Local energies for hard-core bosons on a graph of eight sites and eight bonds

The bonds ⟨ij⟩ are 1–2, 2–3, 2–4, 3–5, 3–6, 4–6, 4–7, 6–8. N bosons, at most one to a site, have H = Σ [V nᵢnⱼ − t(bᵢ†bⱼ + bⱼ†bᵢ)]. Enclose the lowest eigenvalue E₀ for
  (a) N = 5; t = 2 on 1–2, 3–5, 4–7, 6–8 and 3 elsewhere; V = −2 on 1–2, 3–5, 4–7, 6–8 and −1 elsewhere
  (b) N = 5; t = 1 on 1–2, 3–5, 4–7, 6–8 and 2 elsewhere; V = 2 on 1–2, 3–5, 4–7, 6–8 and −2 elsewhere

Bounds are rounded outwards (lower ones down, upper ones up). Percentages come from the rounded numbers as printed.

(a) No off-diagonal element is positive, so by Perron–Frobenius some ground state is nonnegative and has every symmetry. Up to the site permutations (1 5 8 7)(2 3 6 4) and (1 8)(2 6), the amplitudes (with their weights) are ψ₁ on 11111000 (8), ψ₂ on 11110100 (4), ψ₃ on 11110001 (4), ψ₄ on 11101010 (8), ψ₅ on 11100110 (8), ψ₆ on 11100101 (4), ψ₇ on 11100011 (8), ψ₈ on 11001110 (4), ψ₉ on 11001101 (4), ψ₁₀ on 11001011 (4). The weight w counts the configurations that share an amplitude. H is symmetric for the squared norm Σ wψ², and ⟨H⟩ = Σ wψ(Hψ)/Σ wψ². On the amplitudes, H acts as
  (Hψ)₁ = −9ψ₁ − 2ψ₄ − 3ψ₅
  (Hψ)₂ = −6ψ₂ − 2ψ₃ − 4ψ₅
  (Hψ)₃ = −2ψ₂ − 4ψ₃ − 6ψ₆ − 4ψ₇
  (Hψ)₄ = −2ψ₁ − 5ψ₄ − 3ψ₈ − 3ψ₉
  (Hψ)₅ = −3ψ₁ − 2ψ₂ − 7ψ₅ − 2ψ₇ − 2ψ₈
  (Hψ)₆ = −6ψ₃ − 6ψ₆ − 2ψ₉
  (Hψ)₇ = −2ψ₃ − 2ψ₅ − 3ψ₇ − 3ψ₈ − 3ψ₉ − 2ψ₁₀
  (Hψ)₈ = −6ψ₄ − 4ψ₅ − 6ψ₇ − 2ψ₈ − 2ψ₁₀
  (Hψ)₉ = −6ψ₄ − 2ψ₆ − 6ψ₇ − 4ψ₉
  (Hψ)₁₀ = −4ψ₇ − 2ψ₈ − 8ψ₁₀
The row sums are −14, −12, −16, −13, −16, −14, −15, −20, −18, −14, so E₀ ≥ −20 (Gershgorin).

For any positive ψ, the lowest level is a weighted average of the entry-by-entry ratios Hψ/ψ, as the overlap of ψ with that nonnegative ground state shows. So the least ratio is a lower bound (Barta), while ⟨H⟩ is an upper bound. ψ = (4, 3, 5, 4, 5, 5, 5, 6, 6, 4) gives Hψ = (−59, −48, −76, −64, −75, −72, −79, −94, −88, −64), with ratios of about −14.75, −16, −15.2, −16, −15, −14.4, −15.8, −15.67, −14.67, −16. The least gives E₀ ≥ −16, and ⟨H⟩ = (−1888 − 576 − 1520 − 2048 − 3000 − 1440 − 3160 − 2256 − 2112 − 1024)/(128 + 36 + 100 + 128 + 200 + 100 + 200 + 144 + 144 + 64) = −4756/311 ≤ −15.2926.

ψ = (11, 9, 13, 13, 14, 12, 15, 19, 17, 13) gives Hψ = (−167, −136, −202, −195, −217, −184, −233, −288, −260, −202), with ratios of about −15.18, −15.11, −15.54, −15, −15.5, −15.33, −15.53, −15.16, −15.29, −15.54. The least gives E₀ ≥ −202/13 ≥ −15.5385, and ⟨H⟩ = (−14696 − 4896 − 10504 − 20280 − 24304 − 8832 − 27960 − 21888 − 17680 − 10504)/(968 + 324 + 676 + 1352 + 1568 + 576 + 1800 + 1444 + 1156 + 676) ≤ −15.3267.

Hence −15.5385 ≤ E₀ ≤ −15.3267, a gap of 2.3% of the trial energy's depth below the best unsymmetrized configuration (at −6). Numerically (uncertified) E₀ ≈ −15.3316, so the lower bound has 98% of the slack.

(b) Now
  (Hψ)₁ = −2ψ₁ − ψ₄ − 2ψ₅
  (Hψ)₂ = −6ψ₂ − ψ₃ − 2ψ₅
  (Hψ)₃ = −ψ₂ − 2ψ₃ − 4ψ₆ − 2ψ₇
  (Hψ)₄ = −ψ₁ + 2ψ₄ − 2ψ₈ − 2ψ₉
  (Hψ)₅ = −2ψ₁ − ψ₂ − 4ψ₅ − ψ₇ − ψ₈
  (Hψ)₆ = −4ψ₃ − ψ₉
  (Hψ)₇ = −ψ₃ − ψ₅ − 2ψ₈ − 2ψ₉ − ψ₁₀
  (Hψ)₈ = −4ψ₄ − 2ψ₅ − 4ψ₇ + 2ψ₈ − ψ₁₀
  (Hψ)₉ = −4ψ₄ − ψ₆ − 4ψ₇ + 4ψ₉
  (Hψ)₁₀ = −2ψ₇ − ψ₈ − 2ψ₁₀
The row sums are −5, −9, −9, −3, −9, −5, −7, −9, −5, −5, so E₀ ≥ −9.

ψ = (2, 6, 4, 2, 4, 3, 3, 3, 2, 2) gives Hψ = (−14, −48, −32, −8, −32, −18, −20, −24, −15, −13), with ratios of about −7, −8, −8, −4, −8, −6, −6.67, −8, −7.5, −6.5. The least gives E₀ ≥ −8, and ⟨H⟩ = (−224 − 1152 − 512 − 128 − 1024 − 216 − 480 − 288 − 120 − 104)/(32 + 144 + 64 + 32 + 128 + 36 + 72 + 36 + 16 + 16) = −59/8 = −7.375.

ψ = (5, 20, 11, 3, 12, 7, 7, 7, 4, 4) gives Hψ = (−37, −155, −84, −21, −92, −48, −49, −54, −31, −29), with ratios of about −7.4, −7.75, −7.64, −7, −7.67, −6.86, −7, −7.71, −7.75, −7.25. The least gives E₀ ≥ −31/4 = −7.75, and ⟨H⟩ = (−1480 − 12400 − 3696 − 504 − 8832 − 1344 − 2744 − 1512 − 496 − 464)/(200 + 1600 + 484 + 72 + 1152 + 196 + 392 + 196 + 64 + 64) = −8368/1105 ≤ −7.5728.

Hence −7.75 ≤ E₀ ≤ −7.5728, a gap of 11% of the trial energy's depth below the best unsymmetrized configuration (at −6). Numerically E₀ ≈ −7.5926, so the lower bound has 89% of the slack.